Exact dimer ground states of a spin-(½, ½, 1, 1) chain with two dimers per cell

Each cell n ∈ ℤ has spins aₙ, bₙ, cₙ and dₙ of lengths ½, ½, 1 and 1 (ħ = 1), in that order. With Tₙ = aₙ + bₙ and Uₙ = cₙ + dₙ,

H = D + λV, D = Σₙ [0.5 Tₙ² + Uₙ²], V = Σₙ [dₙ·Uₙ₊₁ − aₙ₊₁·Uₙ].

Singlets on these dimers have energy 0. Bracket the range −λ₋ ≤ λ ≤ λ₊ in which no state is lower.

Bounds are rounded outwards (lower ones down, upper ones up), but values after ≈ are rounded to the nearest. Percentages come from the printed bounds.

If C is a spin, or a sum of spins, outside a dimer of total spin T, and has length at most ℓ, then −r T²/2 ≤ C·T ≤ ℓ T²/2, with r = 1 for ℓ = ½ and ℓ + 1 otherwise, the triplet being the worst case. H ≥ 0 as long as each dimer's term in D pays for its terms in λV.

For λ > 0, the terms of V, grouped by dimer, obey dₙ₋₁·Uₙ − aₙ₊₁·Uₙ ≥ −(2 + 1/2) Uₙ²/2, so λ₊ ≥ 4/5. H is also the sum of the translates of

0.5 T₂² + (1/3) U₁² + (2/3) U₂² + λ[d₁·U₂ − a₂·U₁],

which on c₁…d₂ first turns negative at |λ| = 1.4083 for total spin 0, 0.9955 for 1, 1.3484 for 2 and 1.7546 for 3 (and no sooner for any other), so λ₊ ≥ 0.995.

Any state with ⟨λV⟩ < 0 wins once |λ| > ⟨D⟩/|⟨V⟩|. Trial states that gained little or nothing are left out. As a product state that repeats every two cells, couple d₁ + a₂ (spin 3/2) with c₂ to total spin ½, pointing down, so that ⟨d₁·c₂⟩ = −5/3, ⟨a₂·c₂⟩ = −5/6, ⟨dᶻ₁⟩ = −5/9, ⟨aᶻ₂⟩ = −5/18 and ⟨cᶻ₂⟩ = 1/3; likewise d₂ + a₃ with c₃, pointing up; point b₂ up and b₁ down. Per cell this has ⟨D⟩ = 269/54 and ⟨V⟩ = −208/81, so λ₊ ≤ 807/416 ≈ 1.9399. The best state of a finite run, with singlets elsewhere, gives λ₊ ≤ 1.8623 on c₁…d₂ (total spin 1) and 1.5967 on c₁…b₃ (1). Matrix-product states of bond dimension χ give λ₊ ≤ 1.8274/1.3735 ≤ 1.3305 (χ = 8), 1.4757/1.1886 ≤ 1.2416 (χ = 16) and 1.4879/1.2017 ≤ 1.2382 (χ = 32). The shares printed above for c₁…d₂ are rounded, so its optimized bound below is higher. Sharing each term among its copies in a cluster, equally or optimally, gives these lower bounds on λ₊:

best cluster tried of each length | equal shares | optimized | short of 1.2382 by | time
c₁…d₂ | 0.944 | 0.996 | 20% | 0.05 s
c₁…a₃ | 0.866 | 0.997 | 19% | 0.08 s
c₁…b₃ | 0.917 | 1.008 | 19% | 0.1 s
d₁…d₃ | 0.791 | 1.137 | 8.2% | 1 s
d₁…a₄ | 0.917 | 1.137 | 8.2% | 6 s

So 1.137 ≤ λ₊ ≤ 1.2382. The lower bound comes from the row d₁…d₃, and the upper from the state with χ = 32, by separate certificates that are not printed.

For λ < 0, the terms of −V, grouped by dimer, obey aₙ₊₁·Uₙ − dₙ₋₁·Uₙ ≥ −(1 + 1) Uₙ²/2, so λ₋ ≥ 1. H is also the sum of the translates of

0.5 T₂² + 0.4 U₁² + 0.6 U₂² + λ[d₁·U₂ − a₂·U₁],

which on c₁…d₂ first turns negative at |λ| = 1.8000 for total spin 0, 1.3308 for 1, 1.3871 for 2 and 1.6846 for 3 (and no sooner for any other), so λ₋ ≥ 1.33.

As a product state that repeats every cell, couple c₁ + b₂ (spin 3/2) with a₂ to total spin 1, pointing up, so that ⟨c₁·a₂⟩ = −5/6, ⟨a₂·b₂⟩ = −5/12, ⟨cᶻ₁⟩ = 5/6, ⟨bᶻ₂⟩ = 5/12 and ⟨aᶻ₂⟩ = −1/4; point d₁ up. Per cell this has ⟨D⟩ = 6 and ⟨V⟩ = 35/12, so λ₋ ≤ 72/35 ≈ 2.0571. Finite runs give λ₋ ≤ 1.6185 on c₁…b₃ (total spin 1). Matrix-product states give λ₋ ≤ 2.7852/1.7303 ≤ 1.6097 (χ = 4), 2.3109/1.5235 ≤ 1.5169 (χ = 8), 1.6580/1.1262 ≤ 1.4723 (χ = 16) and 1.5873/1.0814 ≤ 1.4679 (χ = 32). The shares printed above for c₁…d₂ are rounded, so its optimized bound below is higher. Clusters give these lower bounds on λ₋:

best cluster tried of each length | equal shares | optimized | short of 1.4679 by | time
c₁…d₂ | 1.247 | 1.333 | 9.2% | 0.03 s
d₁…b₃ | 1.226 | 1.338 | 8.8% | 0.04 s
c₁…b₃ | 1.094 | 1.355 | 7.7% | 0.2 s
d₁…d₃ | 0.905 | 1.376 | 6.3% | 1 s
d₁…a₄ | 1.199 | 1.383 | 5.8% | 6 s

So 1.383 ≤ λ₋ ≤ 1.4679. The lower bound comes from the row d₁…a₄, and the upper from the state with χ = 32, by separate certificates that are not printed.